Local energies of the spin-1 XY chain with single-ion anisotropy and biquadratic exchange

Each site n ∈ ℤ has a spin Sₙ of length 1 (ħ = 1), and

H = Σₙ [−SˣₙSˣₙ₊₁ − 0.25 [SʸₙSʸₙ₊₁ + (Sₙ·Sₙ₊₁)²] + (Sᶻₙ)²].

Bound the ground-state energy per site, e, by Barta's inequality with Jastrow functions.

Bounds are rounded outwards (lower ones down, upper ones and ⟨H⟩ up). Gaps come from the printed bounds.

No off-diagonal element in the z basis is positive. The ground state is then nonnegative, so for any ψ > 0, e is an average of the local energy Hψ/ψ per site over configurations, and at least its minimum. For spins of length s and z component m, put ψ = φ Π √binomial(2s, s + m). A step from m to m ± 1 then contributes s ∓ m in place of a square root. In patterns, +, 0 and − are m = 1, 0 and −1.

For φ = 1 the local energy is 0 on the repeated pattern +, −1.25 on 0, −0.75 on +0, −0.5 on +−, −11/12 on +00 and −1 on +000, and a search of all patterns finds nothing lower than −1.25.

For φ = Πₙ u^((Sᶻₙ)²), lowering Sᶻₙ and lowering Sᶻₙ₊₁ multiplies φ by u^(−2Sᶻₙ − 2Sᶻₙ₊₁ + 2); lowering Sᶻₙ and raising Sᶻₙ₊₁, by u^(−2Sᶻₙ + 2Sᶻₙ₊₁ + 2); lowering Sᶻₙ twice and raising Sᶻₙ₊₁ twice, by 1 (with the values before the move).

pattern | local energy | at u = 4/5
+ | 0.75 − 0.75u⁻² | −0.4219
0 | −0.5 − 0.75u² | −0.9800
+0 | −0.75 | −0.7500
+− | 0.25 − 0.75u⁻² | −0.9219
+000 | −0.625 − 0.375u² | −0.8650

Each piece of the local energy depends on at most two consecutive spins, so a configuration is a path through overlapping words, and the lowest is a cycle. The table shows a few, including the lowest from a search of them all, the pattern 0, so e ≥ −0.98. In units of 1/1600, the pieces that depend on a word's last spin and on none later add up to −675 on ++, −2000 on +0, −1475 on +−, −400 on 0+, −1568 on 00, −400 on 0−, −1475 on −+, −2000 on −0, −675 on −−. With V equal to −432 on +, 0 on 0, −432 on −, adding V(word without its first spin) − V(word without its last) brings each to −1568 or more.

For φ = Πₙ u^((Sᶻₙ)²) v^(SᶻₙSᶻₙ₊₁), lowering Sᶻₙ and lowering Sᶻₙ₊₁ multiplies φ by u^(−2Sᶻₙ − 2Sᶻₙ₊₁ + 2) v^(−Sᶻₙ₋₁ − Sᶻₙ − Sᶻₙ₊₁ − Sᶻₙ₊₂ + 1); lowering Sᶻₙ and raising Sᶻₙ₊₁, by u^(−2Sᶻₙ + 2Sᶻₙ₊₁ + 2) v^(−Sᶻₙ₋₁ + Sᶻₙ − Sᶻₙ₊₁ + Sᶻₙ₊₂ − 1); lowering Sᶻₙ twice and raising Sᶻₙ₊₁ twice, by v^(−2Sᶻₙ₋₁ + 2Sᶻₙ₊₂).

pattern | local energy | at u = 14/19, v = 21/22
+ | 0.75 − 0.75u⁻²v⁻³ | −0.8383
0 | −0.5 − 0.375(u²v⁻¹ + u²v) | −0.9076
+0 | 0.25 − 0.375v⁻¹ − 0.625v | −0.7394
+− | 0.5 − 0.75u⁻²v³ − 0.25v⁴ | −0.9090
++−− | 0.625 − 0.375(u⁻²v⁻¹ + u⁻²v) − 0.125v⁻⁴ | −0.9084

With words of four spins, the search finds no cycle below the pattern +−, so e ≥ −0.9090.

A matrix-product state of bond dimension 16 gives e ≤ −0.8375. Each row below optimizes one factor for every product of z components of its type and of even degree. The factors printed above were simplified, so a row of the same type can do better. A gap is the distance to −0.8375 as a fraction of that bound's depth below the infinite-temperature energy of 1/3.

products | factors | e ≥ | gap | some lowest patterns | ⟨H⟩ in ψ | time
one site | 1 | −0.964 | 11% | 0, +− | −0.826 | 0.01 s
pairs, distance ≤ 1 | 2 | −0.908 | 6.0% | 0, +−, ++−− | −0.8341 | 0.05 s
pairs, distance ≤ 2 | 3 | −0.905 | 5.8% | +, 0, +− | −0.8344 | 0.02 s
pairs, distance ≤ 3 | 4 | −0.905 | 5.8% | +, 0, − | −0.8344 | 0.1 s
pairs, distance ≤ 4 | 5 | −0.905 | 5.8% | +, 0, − | not computed | 0.7 s
degree ≤ 4, distance ≤ 2 | 8 | −0.858 | 1.8% | 0, ++0, +0− | −0.83656 | 0.05 s
degree ≤ 4, distance ≤ 3 | 17 | −0.852 | 1.2% | 0, +0−, +0−0 | −0.83717 | 0.4 s

So local energies and that state give −0.852 ≤ e ≤ −0.8375. The lower bound comes from the optimized factors of the row “degree ≤ 4, distance ≤ 3”, by a separate certificate that is not printed. For comparison, locally translation-invariant density matrices on four spins give e ≥ −0.8467 (0.07 s), a gap of 0.0092, which is 1.6 times narrower than the 0.0145 of local energies. Altogether, with those density matrices, −0.8467 ≤ e ≤ −0.8375.